Local energies for the quantum dimer model on a graph of ten sites and 17 bonds

The bonds ⟨ij⟩ are 1–2, 1–3, 2–3, 2–4, 2–5, 3–5, 3–6, 4–5, 4–7, 4–8, 5–6, 5–8, 5–9, 6–9, 7–8, 7–10, 8–9. The states are the coverings of all sites by disjoint bonds. Each way of re-pairing two dimers has amplitude −t, and adds v to the energy of the covering that allows it. Enclose the lowest eigenvalue E₀ for
  (a) t = 1; v = 0
  (b) t = 1; v = −1
  (c) t = 1; v = −3

Bounds are rounded outwards (lower ones down, upper ones up). Percentages come from the rounded numbers as printed.

(a) No off-diagonal element is positive, so by Perron–Frobenius some ground state is nonnegative and has every symmetry. The amplitudes are ψ₁ on [1–2 3–5 4–8 6–9 7–10], ψ₂ on [1–2 3–6 4–5 7–10 8–9], ψ₃ on [1–2 3–6 4–8 5–9 7–10], ψ₄ on [1–3 2–4 5–6 7–10 8–9], ψ₅ on [1–3 2–4 5–8 6–9 7–10], ψ₆ on [1–3 2–5 4–8 6–9 7–10]. On the amplitudes, H acts as
  (Hψ)₁ = −ψ₃ − ψ₆
  (Hψ)₂ = −ψ₃
  (Hψ)₃ = −ψ₁ − ψ₂
  (Hψ)₄ = −ψ₅
  (Hψ)₅ = −ψ₄ − ψ₆
  (Hψ)₆ = −ψ₁ − ψ₅
The row sums are −2, −1, −2, −1, −2, −2, so E₀ ≥ −2 (Gershgorin).

For any positive ψ, the lowest level is a weighted average of the entry-by-entry ratios Hψ/ψ, as the overlap of ψ with that nonnegative ground state shows. So the least ratio is a lower bound (Barta), while ⟨H⟩ is an upper bound. ψ = (6, 3, 5, 3, 5, 6) gives Hψ = (−11, −5, −9, −5, −9, −11), with ratios of about −1.83, −1.67, −1.8, −1.67, −1.8, −1.83. The least gives E₀ ≥ −11/6 ≥ −1.8334, and ⟨H⟩ = (−66 − 15 − 45 − 15 − 45 − 66)/(36 + 9 + 25 + 9 + 25 + 36) = −9/5 = −1.8.

ψ = (20, 9, 16, 9, 16, 20) gives Hψ = (−36, −16, −29, −16, −29, −36), with ratios of about −1.8, −1.78, −1.81, −1.78, −1.81, −1.8. The least gives E₀ ≥ −29/16 = −1.8125, and ⟨H⟩ = (−720 − 144 − 464 − 144 − 464 − 720)/(400 + 81 + 256 + 81 + 256 + 400) = −1328/737 ≤ −1.8018.

ψ = (76, 34, 61, 34, 61, 76) gives Hψ = (−137, −61, −110, −61, −110, −137), with ratios of about −1.80, −1.79, −1.80, −1.79, −1.80, −1.80. The least gives E₀ ≥ −110/61 ≥ −1.8033, and ⟨H⟩ = (−10412 − 2074 − 6710 − 2074 − 6710 − 10412)/(5776 + 1156 + 3721 + 1156 + 3721 + 5776) ≤ −1.8019.

Hence −1.8033 ≤ E₀ ≤ −1.8019, a gap of 0.078% of the trial energy's depth below the best unsymmetrized configuration (at 0). Numerically (uncertified) E₀ ≈ −1.80194, so the lower bound has 97% of the slack.

(b) Now
  (Hψ)₁ = −2ψ₁ − ψ₃ − ψ₆
  (Hψ)₂ = −ψ₂ − ψ₃
  (Hψ)₃ = −ψ₁ − ψ₂ − 2ψ₃
  (Hψ)₄ = −ψ₄ − ψ₅
  (Hψ)₅ = −ψ₄ − 2ψ₅ − ψ₆
  (Hψ)₆ = −ψ₁ − ψ₅ − 2ψ₆
The row sums are −4, −2, −4, −2, −4, −4, so E₀ ≥ −4.

ψ = (5, 2, 4, 2, 4, 5) gives Hψ = (−19, −6, −15, −6, −15, −19), with ratios −3.8, −3, −3.75, −3, −3.75, −3.8. The least gives E₀ ≥ −19/5 = −3.8, and ⟨H⟩ = (−95 − 12 − 60 − 12 − 60 − 95)/(25 + 4 + 16 + 4 + 16 + 25) = −167/45 ≤ −3.7111.

ψ = (11, 3, 8, 3, 8, 11) gives Hψ = (−41, −11, −30, −11, −30, −41), with ratios of about −3.73, −3.67, −3.75, −3.67, −3.75, −3.73. The least gives E₀ ≥ −15/4 = −3.75, and ⟨H⟩ = (−451 − 33 − 240 − 33 − 240 − 451)/(121 + 9 + 64 + 9 + 64 + 121) = −362/97 ≤ −3.7319.

ψ = (41, 11, 30, 11, 30, 41) gives Hψ = (−153, −41, −112, −41, −112, −153), with ratios of about −3.73, −3.73, −3.73, −3.73, −3.73, −3.73. The least gives E₀ ≥ −56/15 ≥ −3.7334, and ⟨H⟩ = (−6273 − 451 − 3360 − 451 − 3360 − 6273)/(1681 + 121 + 900 + 121 + 900 + 1681) = −5042/1351 ≤ −3.7320.

Hence −3.7334 ≤ E₀ ≤ −3.7320, a gap of 0.081% of the trial energy's depth below the best unsymmetrized configuration (at −2). Numerically E₀ ≈ −3.73205, so the lower bound has 96% of the slack.

(c) Now
  (Hψ)₁ = −6ψ₁ − ψ₃ − ψ₆
  (Hψ)₂ = −3ψ₂ − ψ₃
  (Hψ)₃ = −ψ₁ − ψ₂ − 6ψ₃
  (Hψ)₄ = −3ψ₄ − ψ₅
  (Hψ)₅ = −ψ₄ − 6ψ₅ − ψ₆
  (Hψ)₆ = −ψ₁ − ψ₅ − 6ψ₆
The row sums are −8, −4, −8, −4, −8, −8, so E₀ ≥ −8.

ψ = (4, 1, 3, 1, 3, 4) gives Hψ = (−31, −6, −23, −6, −23, −31), with ratios of about −7.75, −6, −7.67, −6, −7.67, −7.75. The least gives E₀ ≥ −31/4 = −7.75, and ⟨H⟩ = (−124 − 6 − 69 − 6 − 69 − 124)/(16 + 1 + 9 + 1 + 9 + 16) = −199/26 ≤ −7.6538.

ψ = (13, 2, 9, 2, 9, 13) gives Hψ = (−100, −15, −69, −15, −69, −100), with ratios of about −7.69, −7.5, −7.67, −7.5, −7.67, −7.69. The least gives E₀ ≥ −100/13 ≥ −7.6924, and ⟨H⟩ = (−1300 − 30 − 621 − 30 − 621 − 1300)/(169 + 4 + 81 + 4 + 81 + 169) = −1951/254 ≤ −7.6811.

ψ = (41, 6, 28, 6, 28, 41) gives Hψ = (−315, −46, −215, −46, −215, −315), with ratios of about −7.68, −7.67, −7.68, −7.67, −7.68, −7.68. The least gives E₀ ≥ −315/41 ≥ −7.6830, and ⟨H⟩ = (−12915 − 276 − 6020 − 276 − 6020 − 12915)/(1681 + 36 + 784 + 36 + 784 + 1681) ≤ −7.6813.

Hence −7.6830 ≤ E₀ ≤ −7.6813, a gap of 0.10% of the trial energy's depth below the best unsymmetrized configuration (at −6). Numerically E₀ ≈ −7.68133, so the lower bound has 98% of the slack.